A two-dimensional exciton with Rashba coupling in both bands

In effective atomic units, H = ½p² + 1.5(σ_xp_y − σ_yp_x) + 0.2(τ_xp_y − τ_yp_x) − 1/r describes the relative motion at zero total momentum, with Pauli matrices σ and τ for the two carriers and no exchange. Enclose E, the lowest level with J_z = L_z + (σ_z + τ_z)/2 = 0 and even parity under x → −x combined with σ_xτ_x, in the 2D continuum.

Bounds are rounded outwards (lower ones down, upper ones up), and each ε up to which W ≥ 0 is proved is rounded down. Gaps and percentages come from the printed numbers.

The mirror parity makes the two helicities equal, so the couplings add. Without the attraction, H₀ has in this sector the lowest band ½p² − √((1.7p_y)² + (1.7p_x)²). Its minimum is at |p| = 1.7, where the energy is E₀ = −1.7²/2 = −1.445. Below, a label (m, spin) stands for its normalized projection on the mirror sector, so that m = 0 with ↑↓ has the spinor (|↑↓⟩ + |↓↑⟩)/√2.

Absorbing the coupling into a matrix gauge field costs at most (2.89 + 2.89)/2, so the diamagnetic inequality gives E ≥ −2 − 2.89 = −4.89. Giving 0.27p² to the attraction puts its lowest level in this sector, n = 1/2, at −2/0.54. Then the band of H₀ − 0.27p² starts at −1.7²/0.92 = −289/92. Together, E ≥ −6.846. From above, the trial function e^(−λr) with n, m, spin = 1/2, 0, ↑↓ has ⟨H⟩ = 0.5λ² − 2λ, and λ = 2 gives E ≤ −2.

To prove E ≥ ε, show that H − ε has no negative eigenvalue. For a share t of the kinetic energy, write H − ε = [t(p² + λ²)/2 − 1/r] + W. The bracket is diagonal in the Sturmians, which are Coulomb functions with the common exponent λ and ⟨1/r⟩ = 1. Its entries are tλn − 1, with n = radial nodes + |m| + ½, so only the first few are negative. If W ≥ 0, then W ≥ WP(PWP)⁻¹PW for any projector P (Aronszajn), and with P on a few Sturmians that leaves a finite matrix. For one function φ, with w = ⟨s, Wφ⟩ on each Sturmian s, the determinant changes sign, so that one negative eigenvalue is lifted, if ⟨φ, Wφ⟩ + Σw²/(tλn − 1) < 0. Sturmians left out of a table have w = 0.

Take t = 0.45, λ = 3 and ε = −4.71. Then the band of H₀ − 0.225p² starts at −1.7²/1.1 = −289/110. That is at least ε + tλ²/2 = −2.685, so W ≥ 0. For the single Sturmian φ with n, m, spin = 1/2, 0, ↑↓,
  Wφ = [0.825/r + 0.21 + 1.5(σ_xp_y − σ_yp_x) + 0.2(τ_xp_y − τ_yp_x)]φ.
The table has each operator's element between s and φ at λ = 1. By scaling, w is their sum with the weights 0.21/3 = 0.07, 1.5 and 0.2, plus 0.825 for s = φ.
s (n, m, spin) | overlap | σ_xp_y − σ_yp_x | τ_xp_y − τ_yp_x | w | tλn − 1 | w²/(tλn − 1)
1/2, 0, ↑↓ | 1/2 | 0 | 0 | 0.8600 | −0.325 | −2.276
3/2, 0, ↑↓ | −1/2 | 0 | 0 | −0.03500 | 1.025 | 0.0012
3/2, 1, ↓↓ | 0 | √2/2 | √2/2 | 1.202 | 1.025 | 1.410
The last column and ⟨φ, Wφ⟩ = 0.8600 add up to −0.0048 < 0. That lifts the bracket's only negative entry, so E ≥ −4.71.

A mixture φ = Σ c·s does better, at t = 0.4, λ = 3 and ε = −4.31. Then the band of H₀ − 0.2p² starts at −1.7²/1.2 = −289/120. That covers ε + tλ²/2 = −2.51. With ⟨X⟩ for ⟨s, Xφ⟩ at λ = 3,
  w = ⟨s, Wφ⟩ = 1.8·n·c − 0.19⟨1⟩ + 1.5⟨σ_xp_y − σ_yp_x⟩ + 0.2⟨τ_xp_y − τ_yp_x⟩.
s (n, m, spin) | c | ⟨1⟩ | ⟨σ_xp_y − σ_yp_x⟩ | ⟨τ_xp_y − τ_yp_x⟩ | w | tλn − 1 | w²/(tλn − 1)
1/2, 0, ↑↓ | 20 | 3.333 | −4.950 | −4.950 | 8.952 | −0.4 | −200.3
3/2, 0, ↑↓ | 0 | −3.000 | 0 | 0 | 0.5700 | 0.8 | 0.41
3/2, 1, ↓↓ | −7 | −3.5000 | 14.849 | 14.849 | 7.008 | 0.8 | 61.39
5/2, 0, ↑↓ | −1 | −0.8333 | 4.950 | 4.950 | 4.073 | 2 | 8.295
5/2, 1, ↓↓ | 0 | 2.021 | 0 | 0 | −0.3840 | 2 | 0.074
7/2, 0, ↑↓ | 0 | 0.5000 | 0 | 0 | −0.09500 | 3.2 | 0.0028
7/2, 1, ↓↓ | 0 | 0 | −1.732 | −1.732 | −2.944 | 3.2 | 2.708
Here Σ cw = 125.9 and the last column sums to −127.4. Their total is negative, so E ≥ −4.31.

Now P takes all Sturmians with n ≤ N. The upper bound is Rayleigh–Ritz's in the same shells, with its own λ, and both are checked in interval arithmetic.
N | functions | λ | t | lower | upper | gap/binding | seconds, given λ
1/2 | 1 | 3 | 0.45 | −4.71 | −2.0 | 0.95 | 0.007
3/2 | 3 | 3 | 0.416 | −4.349 | −4.12 | 0.081 | 0.009
5/2 | 5 | 2.9 | 0.424 | −4.2924 | −4.257 | 0.012 | 0.009
9/2 | 9 | 2.9 | 0.423 | −4.28398 | −4.28346 | 1.8e-4 | 0.009
13/2 | 13 | 2.9 | 0.423 | −4.2838502 | −4.2838433 | 2.4e-6 | 0.009
19/2 | 19 | 2.9 | 0.42 | −4.2838485071 | −4.2838484974 | 3.4e-9 | 0.008
The binding energy obeys 2.8388484974 ≤ E₀ − E ≤ 2.8388485071, and relative gaps use its lower end. The earlier lower bounds fall short of the best upper one by 21% (diamagnetic inequality), 90% (shared kinetic energy), 15% (one-function projection) and 0.92% (mixture).

Perturbation theory from −2 adds −2.89 (|m| = 1) at second order. Its total, −4.890, is below the best lower bound by 21% of the binding energy.

At N = 9/2 and λ = 2.9, a small t leaves more Sturmians with tλn < 1, and a large t makes W ≥ 0 fail sooner:
t | 1/(tλ) | W ≥ 0 is proved up to ε = | lower
0.04 | 8.62 | −1.674 | none found
0.1 | 3.45 | −2.027 | −4.2904
0.2 | 1.72 | −2.648 | −4.2853
0.423 | 0.815 | −4.2831 | −4.28398
0.71 | 0.486 | −7.969 | −7.97

The best Ritz function's moments (uncertified), with the first trial's in brackets, are ⟨1/r⟩ ≈ 4.54 (4.00), ⟨r⟩ ≈ 0.420 (0.500), ⟨σ_xp_y − σ_yp_x⟩ ≈ −2.37 (0), ⟨τ_xp_y − τ_yp_x⟩ ≈ −2.37 (0) and ⟨σ·τ⟩ ≈ 1.00 (1.00). The weights of abs(m) = 0 and 1 are 0.6965 and 0.3035.

Other levels, bounded the same way:
sector | level | lower | upper | level − E ≥ | ≤
J_z = 0, odd mirror parity | 1 | −3.4187 | −3.4185 | 0.8651 | 0.8654
J_z = 1 | 1 | −3.9288 | −3.9287 | 0.3550 | 0.3552
J_z = 2 | 1 | −2.1498 | −2.1497 | 2.1340 | 2.1342

Varying a factor on the coupling:
factor | E₀ | binding at least | at most
0.3 | −0.1301 | 2.1191 | 2.1192
0.7 | −0.7081 | 2.5023 | 2.5024
1 | −1.445 | 2.8388 | 2.8389
1.4 | −2.832 | 3.2898 | 3.2899